Diffusion coefficient of a lattice gas whose particles have two internal states

Each site of an infinite chain is empty (0) or holds one particle, in state X or Y. Strings of adjacent sites change at these rates, which add where two rules make the same change:
X0 ⇌ 0X: 1 both ways
X0 ⇌ Y0: 1/2 forward, 1 back
0X ⇌ 0Y: 1/2 forward, 1 back
In equilibrium the sites are independent, and 0, X, Y have probabilities 1/2, 1/3, 1/6. Particles are conserved, so there is no gap: if nothing else is conserved, hydrodynamics predicts that a wave of small wave number k relaxes at the rate Dk². Bound the Green–Kubo coefficient D.

Bounds are rounded outwards (lower ones down, upper ones up). Percentages come from the printed bounds, and the one after “at least” is rounded down.

The density is 1/2, and the particle number's variance per site is χ = 1/4. By the Varadhan–Spohn formula, Dχ is the infimum of ΣPc(d + δG)². The sum is over the forward moves, of probability P, rate c and particle displacement d, and δG is the change in any weighted count G of local patterns. G = 0 gives Dχ ≤ (1/6) = 1/6, so D ≤ 2/3.

Upper bounds. Let N count a pattern, with * for any site. Scaling one count optimally removes b²/A, where b = ΣPc·d·δG and A = ΣPc·δG². For G = N(XY) − N(YX), the flux Pc splits by (d, δG), apart from (0, 0), as (0, −1): 1/24, (0, 1): 1/24, (1, 0): 25/216, (1, 1): 5/108, (1, 2): 1/216. The distinct gains from a pattern of up to 3 sites that contains no 0, alone or less its mirror image:
G | b | A | D ≤
N(XY) | 1/36 | 5/72 | 0.6223
N(XXY) | 1/108 | 5/216 | 0.6519
N(XYY) | 1/216 | 5/432 | 0.6593
N(XY) − N(YX) | 1/18 | 4/27 | 0.5834
N(XXY) − N(YXX) | 1/54 | 23/486 | 0.6377
N(XYY) − N(YYX) | 1/108 | 91/3888 | 0.6521
Together, N(XY) − N(YX) and N(X*Y) − N(Y*X) have A = [[16,−5], [−5,19]]/108 and b = (1/18, 0). The weights −A⁻¹b = (−38/93, −10/93) remove b·A⁻¹b, and give D ≤ 0.5759.

Lower bounds. Take other reversible rates a, of either sign, on the same moves, such that forward minus backward rates in a window equal h(window less its last site) − h(window less its first). Then ΣPa·δG = 0 for every G, and Cauchy–Schwarz gives Dχ ≥ (ΣPad)²/Σ(Pa²/c).
With each rule padded to 2 sites, take a = 3 for X0→0X (c = 1), −1 for X0→Y0 (c = 1/2), 1 for 0X→0Y (c = 1/2). Here c counts only the rules as padded. Then h = 2[X] + 2[Y], where brackets test a pattern. So Dχ ≥ (1/2)²/(13/6), and D ≥ 6/13.
With each rule padded to 4 sites, take a = 21 for 0X00→00X0 (c = 1), 18 for 0X0X→00XX (c = 1), 18 for 0X0Y→00XY (c = 1), 18 for XX00→X0X0 (c = 1), 15 for XX0X→X0XX (c = 1), 15 for XX0Y→X0XY (c = 1), 18 for YX00→Y0X0 (c = 1), 15 for YX0X→Y0XX (c = 1), 15 for YX0Y→Y0XY (c = 1), −1 for 0X00→0Y00 (c = 1/2), −6 for XX00→XY00 (c = 1/2), −5 for XX0X→XY0X (c = 1/2), −5 for XX0Y→XY0Y (c = 1/2), −6 for YX00→YY00 (c = 1/2), −5 for YX0X→YY0X (c = 1/2), −5 for YX0Y→YY0Y (c = 1/2), 1 for 00X0→00Y0 (c = 1/2), 6 for 00XX→00YX (c = 1/2), 6 for 00XY→00YY (c = 1/2), 5 for X0XX→X0YX (c = 1/2), 5 for X0XY→X0YY (c = 1/2), 5 for Y0XX→Y0YX (c = 1/2), 5 for Y0XY→Y0YY (c = 1/2), and otherwise 0. Here c counts only the rules as padded. Then h = 20[*X*] − 8[*XX] − 8[*XY] + 2[*Y*] + 10[*YX] + 10[*YY] + 2[X*X] + 2[X*Y] − 8[XX*] + 6[XXX] + 6[XXY] + 10[XY*] − 12[XYX] − 12[XYY] + 2[Y*X] + 2[Y*Y] − 8[YX*] + 6[YXX] + 6[YXY] + 10[YY*] − 12[YYX] − 12[YYY]. So Dχ ≥ (3)²/(781/12), and D ≥ 432/781.

Optimizing over all patterns, or all such rates, within a window:
sites | independent choices of a | D ≥ | D ≤ | seconds
2 | 1 | 0.4615 | 0.5834 | <0.01
3 | 1 | 0.4615 | 0.5749 | <0.01
4 | 4 | 0.5538 | 0.5732 | 0.1
5 | 8 | 0.5540 | 0.5727 | 0.4
6 | 29 | 0.5660 | – | 0.5

So 0.5660 ≤ D ≤ 0.5727, a width of 1.2% of the upper bound. The uncorrelated estimate G = 0 is too high by at least 16%. With the same rates at other densities (a on 5 sites, G on 4):
density | bound from G = 0 | D ≥ | D ≤
1/10 | 0.6667 | 0.6422 | 0.6475
1/4 | 0.6667 | 0.6075 | 0.6193
3/4 | 0.6667 | 0.5055 | 0.5272
9/10 | 0.6667 | 0.4786 | 0.4986